How much charge puts NaHe¹²⁺'s 2pπ level at −200/9?

An electron in ℝ³ has H = −½Δ − λ(11/r_A + 2/r_B) in atomic units, with A and B fixed 0.3 apart. 2pπ is the lowest level with axial angular momentum 1. We enclose the coupling λ at which its energy is −200/9.

Bounds are rounded outwards (lower ones down, upper ones up), and the denominator ⟨P·WP⟩ is rounded down. Gaps come from the printed bounds.

Put ξ = (r_A+r_B)/0.3, η = (r_B−r_A)/0.3 and ψ = (x+iy)e^(−ξ)P(ξ,η), with AB along z. Times 2r_Ar_B, the equation becomes LP = λWP, with W = 3.9ξ + 2.7η ≥ 1.2 and
LP = −(ξ²−1)(P_ξξ − 2P_ξ) − 4ξ(P_ξ − P) − (1−η²)(P_ηη − P) + 4ηP_η.
L is symmetric for the weight [(ξ²−1)(1−η²)]e^(−2ξ), under which ξ and η are independent, with ⟨ξ⟩ = 13/6, ⟨ξ²⟩ = 16/3, ⟨η²⟩ = 1/5, ⟨η⁴⟩ = 3/35, ⟨η⁶⟩ = 1/21 and ⟨η⁸⟩ = 1/33.

λ is the lowest eigenvalue of this problem, and Temple's bound needs a floor ρ under the second. The values of 1/λ are the eigenvalues of the attraction relative to −½Δ + 200/9. For one charge Z they are (3/20)Z times 1/2 (once), 1/3, 1/4, …, from hydrogen's levels at m = 1. By Weyl's inequality, the sum's second is at most A's second plus B's first. So 1/λ₂ ≤ (33/20)(1/3) + (3/10)(1/2), and ρ = 10/7 will do. Adding the two top ones already gives λ ≥ 40/39.

L acts as
L(1) = 1 + 4ξ − η²,
L(η) = 5η + 4ξη − η³,
L(η²) = −2 + 11η² + 4ξη² − η⁴,
so P = 4 + 3η + η² has LP = 2 + 16ξ + 15η + 12ξη + 7η² + 4ξη² − 3η³ − η⁴ and WP = 15.6ξ + 10.8η + 11.7ξη + 8.1η² + 3.9ξη² + 2.7η³.
Then ⟨P·LP⟩/⟨P·WP⟩ ≈ 191.314/179.002, the mean, is between 1.0687 and 1.0688, so λ ≤ 1.0688. The residual f = LP − 1.07WP is
2 − 0.692ξ + 3.444η − 0.519ξη − 1.667η² − 0.173ξη² − 5.889η³ − η⁴.
Averaged over η, f² is about 3.298 − 2.451ξ + 0.5832ξ², and its exact coefficients give ⟨f²⟩ ≤ 1.10. The variance is at most ⟨f²/W⟩/⟨P·WP⟩, and W ≥ 1.2 puts that under 1.10/(1.2×179.002) ≤ 0.00513. Temple's bound, mean − variance/(ρ − mean), is λ ≥ 1.0687 − 0.00513/(10/7 − 1.0688) ≥ 1.054.

Goerisch's device recovers what W ≥ 1.2 wastes: for any polynomial w, ⟨f²/W⟩ ≤ 2⟨fw⟩ − ⟨Ww²⟩ + ⟨(f−Ww)²⟩/1.2. From 0.917 at w = 0, the best w of degrees (0,1) in ξ and η gives 0.847 (λ ≥ 1.0555), (1,2) gives 0.347 (λ ≥ 1.0633), (1,4) gives 0.166 (λ ≥ 1.0661), (2,6) gives 0.128 (λ ≥ 1.0667) and (4,8) gives 0.118 (λ ≥ 1.0668).

At w = 0, dropping any term but the 4 from 4 + 3η + η² leaves [0.41, 1.13] without 3η and [0.95, 1.08] without η².

Lehmann's method maximizes Temple's bound over all P of given degrees in ξ and η, still with ρ = 10/7. The small w has the same degrees as P, and the large w, which the gap refers to, one more in ξ and two more in η. Each row raises whichever degree turns out to help more.
degrees | λ ≥ (small w) | λ ≥ (large w) | λ ≤ | gap/λ | time
(0,0) | 0.521 | 0.995 | 1.121 | 12% | 2 ms
(0,1) | 1.008 | 1.057 | 1.073 | 1.5% | 3 ms
(0,2) | 1.0599 | 1.0663 | 1.0686 | 0.22% | 4 ms
(0,3) | 1.0643 | 1.0672 | 1.0685 | 0.12% | 6 ms
(1,3) | 1.06755 | 1.06794 | 1.06813 | 0.018% | 20 ms
(2,3) | 1.067909 | 1.068050 | 1.068109 | 0.0055% | 40 ms
(2,4) | 1.068023 | 1.068076 | 1.068106 | 0.0028% | 50 ms
(3,4) | 1.0680849 | 1.0680972 | 1.0681043 | 0.00066% | 0.1 s
(4,4) | 1.0680976 | 1.0681018 | 1.0681041 | 0.00022% | 0.2 s

By scaling, charges 11 and 2 at the distance 0.3λ have the energy (−200/9)/λ². By the virial theorem, distance times energy falls as they part, so NaHe¹²⁺ at 0.3 has 2pπ above (−200/9)/1.068101 ≥ −20.81.